Seven quantum particles joined as a network of 13 bonds: bounds from springs

Seven distinguishable particles of mass 1, except that number 1 has mass 10, move in the one-dimensional continuum at zero total momentum. They are bonded along 16, 17, 24, 25, 35, 36, 37, 45, 46, 47, 56, 57, 67, and H = Σpᵢ²/2mᵢ + Σ_bonds v(r), with ħ = 1. Bound the ground-state energy E for v = √r and v = r⁴.

Bounds are rounded outwards (lower ones down, upper ones up), and the constants in their formulas in the safe direction. Percentages come from the printed numbers.

If the kinetic energy is at least Σap², with each p conjugate to its bond, then E is at least the sum of the lowest levels e(a) of ap² + v. The naive split divides each particle's 1/2m equally among its bonds. Any springs kr²/2 on the bonds give a split that wastes nothing: if their ground state has ⟨r²⟩ = (1/2)D on a bond, then a = kD²/2 and p = Σₗ⟨rₗ·r⟩pₗ/⟨r²⟩ (optimized Hall–Post). In the tables D, a and e are rounded down in turn, and sums count each bond of a row. For k = 1 the normal modes' z = ω² solve (z − 6)(5z⁵ − 91z⁴ + 602z³ − 1733z² + 1999z − 592) = 0, and are 0.440, 1.97, 3.80, 5.79, 6, 6.19, so Σω = ΣD ≈ 11.36.
bonds | naive a | D | a
16, 17 | 1/40 + 1/10 = 1/8 | 0.66999 | 0.22444
24 | 1/4 + 1/8 = 3/8 | 1.06162 | 0.56351
25 | 1/4 + 1/10 = 7/20 | 1.04400 | 0.54496
35 | 1/6 + 1/10 = 4/15 | 0.93746 | 0.43941
36, 37 | 1/6 + 1/10 = 4/15 | 0.92708 | 0.42973
45 | 1/8 + 1/10 = 9/40 | 0.86444 | 0.37362
46, 47 | 1/8 + 1/10 = 9/40 | 0.88756 | 0.39388
56, 57 | 1/10 + 1/10 = 1/5 | 0.83463 | 0.34830
67 | 1/10 + 1/10 = 1/5 | 0.81649 | 0.33332

For v = √r, scaling gives e(a) ≥ 1.05961 a^(1/5). The best springs obey k ∝ 1/D^(3/4), solved by iteration (0.06 s) and rounded.
bond | naive e | e at k = 1 | tuned k | D | a | e
16 (×2) | 0.699 | 0.78589 | 1 | 0.69846 | 0.24392 | 0.79908
24 | 0.870 | 0.94477 | 0.62 | 1.31884 | 0.53919 | 0.93647
25 | 0.858 | 0.93846 | 0.63 | 1.29229 | 0.52605 | 0.93186
35 | 0.813 | 0.89891 | 0.71 | 1.09682 | 0.42707 | 0.89381
36 (×2) | 0.813 | 0.89492 | 0.73 | 1.06771 | 0.41610 | 0.88917
45 | 0.786 | 0.87022 | 0.76 | 1.00624 | 0.38475 | 0.87535
46 (×2) | 0.786 | 0.87946 | 0.76 | 1.01126 | 0.38860 | 0.87709
56 (×2) | 0.767 | 0.85809 | 0.8 | 0.94278 | 0.35553 | 0.86163
67 | 0.767 | 0.85058 | 0.83 | 0.89893 | 0.33535 | 0.85161
Summing over bonds gives E ≥ 10.224 (naive), 11.33966 (k = 1) and 11.34304 (tuned k). Parabolas α + 1.16 kr²/2 that touch v lie above it, so envelope theory gives Σα + (1/2)Σω ≤ 8.038 + 4.962 × √1.16, and E ≤ 13.383. A Gaussian with variances sD has ⟨H⟩ ≤ 1.2404/s + 10.668 s^(1/4), so E ≤ 11.442 at s = 0.542. Write it as exp(−ρ²/4s). Any function of this hyperradius ρ sees at most −0.82694∇² + 7.0379 √ρ in 6 dimensions, the operator that reproduces those terms, so E ≤ 11.414.
Thus 11.34304 ≤ E ≤ 11.414. Relative to the best upper bound, the three splits fall short by 10%, 0.65% and 0.62%, and the envelope misses by 17%. Tuning the springs closes 5% of the gap left at k = 1.

For v = r⁴, scaling gives e(a) ≥ 1.06036 a^(2/3). The best springs obey k ∝ D, solved by iteration (0.06 s) and rounded.
bond | naive e | e at k = 1 | tuned k | D | a | e
16 (×2) | 0.2650 | 0.39160 | 0.71 | 0.76926 | 0.21007 | 0.37471
24 | 0.5514 | 0.72341 | 1 | 1.07790 | 0.58093 | 0.73824
25 | 0.5266 | 0.70745 | 0.99 | 1.06302 | 0.55935 | 0.71985
35 | 0.4393 | 0.61286 | 0.92 | 0.98695 | 0.44807 | 0.62089
36 (×2) | 0.4393 | 0.60383 | 0.91 | 0.98456 | 0.44105 | 0.61439
45 | 0.3922 | 0.55005 | 0.85 | 0.91818 | 0.35829 | 0.53490
46 (×2) | 0.3922 | 0.56976 | 0.88 | 0.95250 | 0.39919 | 0.57487
56 (×2) | 0.3626 | 0.52491 | 0.84 | 0.90189 | 0.34163 | 0.51819
67 | 0.3626 | 0.50975 | 0.83 | 0.89442 | 0.33199 | 0.50839
Summing over bonds gives E ≥ 5.1903 (naive), 7.28372 (k = 1) and 7.28659 (tuned k). Parabolas α + 1.67 kr²/2 that touch v lie below it, so envelope theory gives Σα + (1/2)Σω ≥ −1.7191 + 5.3184 × √1.67, and E ≥ 5.1537. A Gaussian with variances sD has ⟨H⟩ ≤ 1.3297/s + 34.419 s², so E ≤ 7.4337 at s = 0.268. Functions of its hyperradius see at most −0.88647∇² + 0.71707 ρ⁴ in 6 dimensions, so E ≤ 7.3744.
Thus 7.28659 ≤ E ≤ 7.3744. Relative to the best upper bound, the three splits fall short by 30%, 1.2% and 1.2%, and the envelope misses by 30%. Tuning the springs closes 3% of the gap left at k = 1.